A moment bootstrap for the infinite-U Hubbard model on the two-leg ladder at n = 1/4

Spin-½ electrons move on an infinite one-dimensional lattice with sites A and B in each cell, and the operators c are projected so that no site is doubly occupied. Each cell's bonds, with the far end's cell offset in brackets, are of two types:
  α (legs): A–A(1), B–B(1), with t = 1
  β (rungs): A–B, with t = 2
Each site has three bonds.

  H = −Σ_bonds t T_ij,

with T_ij = Σ_σ (c†_iσ c_jσ + h.c.) and n_i = n_i↑ + n_i↓. There are n = 1/4 electrons per site, or 1/2 per cell, and e is the ground-state energy per site. Which families of operators raise the lower bound on e most?

Bounds on e are rounded outwards (lower ones down, upper ones up), and a tiny safety margin can shift even round values. Gaps and percentages come from the rounded bounds.

For any operators O_a, the matrix ⟨O_a† O_b⟩ is positive semidefinite. The expectation values (moments) of a ground state averaged over the symmetries of H obey this. So the least energy of all symmetric moments that do, and that have the given density, is a lower bound, which a sum of squares certifies. Sites are named by position, so B1 is site B of cell 1. The equation of motion
  [c↑(A1), H] = −[c↑(A0) + c↑(A2)] − 2 c↑(B1) + 0.5 n(A1) [c↑(A0) + c↑(A2)] − (S(A1)·σ [c(A0) + c(A2)])↑ + n(A1) c↑(B1) − 2(S(A1)·σ c(B1))↑
suggests which O to try, with S_i the spin at i and σ the Pauli matrices.

Positive density matrices on single bonds, kept throughout, give e ≥ −1.00001. At that optimum the amplitudes g = ⟨c†_i↑ c_j↑⟩ around a site have Σg² = 3 × 0.125² ≈ 0.047, within Pauli's limit ⟨n↑⟩(1 − ⟨n↑⟩) = 0.125 × 0.875 ≈ 0.109. Operators are taken from windows: those of radius 0 to 7, counted in bonds, around the sites A0 A1 hold 2, 6, 10, 14, 18, 22, 26 and 30 sites. Taking as O every c_i and c†_i in the largest window gives −0.93841. That optimum has Σg² = 2 × 0.110² + 0.125² ≈ 0.040. The site is empty, spin up or spin down with probabilities 0.750, 0.125 and 0.125, and Cauchy–Schwarz limits Σg² to 0.750 × 0.125 ≈ 0.094. With windows of radius 0, 1, 2, 3, 5 and 7 this bound is −1.00001, −1.00001, −0.95780, −0.95049, −0.94108 and −0.93841.

Upper bounds come from trial states. Uncorrelated sites, filled at random, have energy 0. A Fermi sea with one fixed spin direction on each site (a net spin of 0.12 per site) gives e ≤ −0.81830. Matrix-product states of bond dimension 16, 40 and 100 give e ≤ −0.84744, −0.84933 and −0.84965. A gap is the distance from a lower bound to −0.84965, relative to the energy 0.84965 gained over the uncorrelated sites.

Each round now tries every remaining family and keeps the best. One-site operators fill the window of radius 3, and the others that of radius 2, which has 12 bonds. Here a pair i, j is a bond; a triple i, j, k is any three connected sites; l is two bonds from i; ñ_i = n_i − 2/3. Adjoints and all spin components are included. The 4-site ρ is the density matrix of the sites A0 B0 A1 B1. A ground state also has ⟨[H, O]⟩ = 0, which is tried for number-conserving O of low degree whose equation needs no new moments. Trials above a size limit were skipped. Each entry is the rise of the rounded lower bound, in percent of the distance 0.08876 from −0.93841 to the upper bound, and 0 stands for anything under 0.05.
family | new moments at first | round 1 | round 2
{n_i, S_i, c†_i c_j} | 108 | 45.2 | 13.9
c_i c_j | 30 | 0 | 10.2
ñ_i c_j | 94 | 18.4 | 16.2
S_i c_j | 133 | 43.8 | not tried
S_i S_j | 40 | 0 | 0
ñ_i ñ_j | 16 | 0 | 0
c†_i c_j c_k | 1214 | 58.7 | kept
c_i c_l | 46 | 0 | 7.7
S_i c_l | 186 | 22.0 | not tried
4-site ρ | 37 | 0 | 13.3
⟨[H, O]⟩ = 0 | 0 | no equations | 0.1
Once c†_i c_j c_k is in, the gain from 4-site ρ grows from 0% to 13.3%. Once c†_i c_j c_k is in, the gain from c_i c_j grows from 0% to 10.2%. Most of what {n_i, S_i, c†_i c_j} offered in round 1 is also supplied by c†_i c_j c_k.

In the ladder each row adds to those above it. The last columns are some uncertified means at one optimum. Sums and limits use their unrounded values.
added | moments | largest matrix | seconds for this solve alone | lower bound | gap | T_ij on α | T_ij on β | S_i·S_j on α | Σg² | its Cauchy–Schwarz limit
bonds only | 7 | 2 | <0.1 | −1.00001 | 18% | 0.500 | 0.500 | 0.000 | 0.047 | 0.094
c_i | 35 | 30 | <0.1 | −0.93841 | 10% | 0.438 | 0.500 | −0.004 | 0.040 | 0.094
c†_i c_j c_k | 1249 | 150 | 9 | −0.88630 | 4.3% | 0.402 | 0.485 | 0.000 | 0.035 | 0.094
ñ_i c_j | 1576 | 174 | 12 | −0.87196 | 2.6% | 0.389 | 0.483 | −0.008 | 0.033 | 0.094

From the bound −0.87196 after round 2, leaving out c_i costs 0.06539; c†_i c_j c_k costs 0.05013; ñ_i c_j costs 0.01434.

The gap 0.02231 of the best bound splits among the terms of H by the difference of their uncertified means:
term | coefficient per site | mean in the bound | in the best trial state | part of the gap
T_ij on α bonds | −1 | 0.3890 | 0.3724 | 0.0166
T_ij on β bonds | −1 | 0.4830 | 0.4773 | 0.0057

Result: −0.87196 ≤ e ≤ −0.84965, a gap of 2.6%. The best mean-field energy found, −0.81830, is too high by 0.03135 to 0.05366.